Ground state of 5 logarithmic charges on the interval (−1, 3) beside 3 fixed charges

5 classical unit charges move on the interval (−1, 3), with the pair energy −ln|x − x′|. Each also has the energy U(x) = −ln|x + 1| − 3 ln|x| − ln|x − 3|, from a charge 1 fixed at −1, a charge 3 fixed at 0 and a charge 1 fixed at 3. Find the lowest energy E₀, and how many charges lie on each side of 0.

Bounds, including the cost of any other n, are rounded outwards (lower ones down, upper ones up). Gaps come from the printed bounds.

With the order fixed, and the number n of charges left of 0, every term is convex, so the energy lies above its tangent plane and a stationary point is that sector's minimum. Following Stieltjes, let y = Π(x − x_i). The force on x_i from the other mobile charges is y″/(2y′), and must equal U′ = −1/(x + 1) − 3/x − 1/(x − 3). So (x³ − 2x² − 3x)y″ + (10x² − 16x − 18)y′ vanishes at all 5 zeros of y, and is a multiple of y. The leading power fixes the factor as 70x + λ, with λ still free.

Moving 70xy to the left leaves a tridiagonal eigenvalue problem for λ:
1 ↦ −70x
x ↦ −60x² − 16x − 18
x² ↦ −48x³ − 36x² − 42x
x³ ↦ −34x⁴ − 60x³ − 72x²
x⁴ ↦ −18x⁵ − 88x⁴ − 108x³
x⁵ ↦ −120x⁵ − 150x⁴
The leading minors of λ minus this matrix, by the three-term recursion, are
λ
λ² + 16λ − 1260
λ³ + 52λ² − 3204λ − 45360
λ⁴ + 112λ³ − 3540λ² − 292896λ + 1632960
λ⁵ + 200λ⁴ + 2644λ³ − 795360λ² − 12376800λ + 310262400
λ⁶ + 320λ⁵ + 23944λ⁴ − 780480λ³ − 98262000λ² − 384134400λ + 32822496000

The last has 6 real roots. Each gives a y with a different n, as isolating its zeros in interval arithmetic shows, so every sector is covered. Σx and E use the unrounded zeros.
λ | Σx | zeros | n | E, at least
−176.794 | −3.155 | −0.947, −0.829, −0.66, −0.462, −0.258 | 5 | 20.5606
−120.155 | −0.009 | −0.933, −0.785, −0.576, −0.336, 2.622 | 4 | 5.4918
−69.75 | 2.792 | −0.913, −0.72, −0.449, 2.132, 2.742 | 3 | −4.8018
−24.85 | 5.286 | −0.88, −0.61, 1.643, 2.336, 2.797 | 2 | −10.8511
16.068 | 7.559 | −0.815, 1.205, 1.891, 2.448, 2.83 | 1 | −12.960803
55.481 | 9.749 | 0.857, 1.471, 2.045, 2.522, 2.853 | 0 | −11.1362
Each sector attains its E, so −12.960803 ≤ E₀ ≤ −12.960802, with n = 1. Any other n costs at least 1.8 more. For n = 1, y ≈ x⁵ − 7.559x⁴ + 18.73x³ − 12.67x² − 11.48x + 12.86.

Cluster bounds, for comparison. Averaging over all subsets of m charges, E is 20/(m(m − 1)) times the mean energy of a subset in the weaker field tU, with t = (m − 1)/4. The same equation gives a subset's minimum. The last column is the gap per pair, relative to the unit coupling.
m | t | best positions | minimum | factor | lower bound | gap
2 | 1/4 | −0.806, 2.614 | −1.79594 | 10 | −17.960 | 50%
3 | 1/2 | −0.811, 1.763, 2.747 | −4.67433 | 10/3 | −15.582 | 26%
4 | 3/4 | −0.813, 1.398, 2.237, 2.801 | −8.42528 | 5/3 | −14.043 | 11%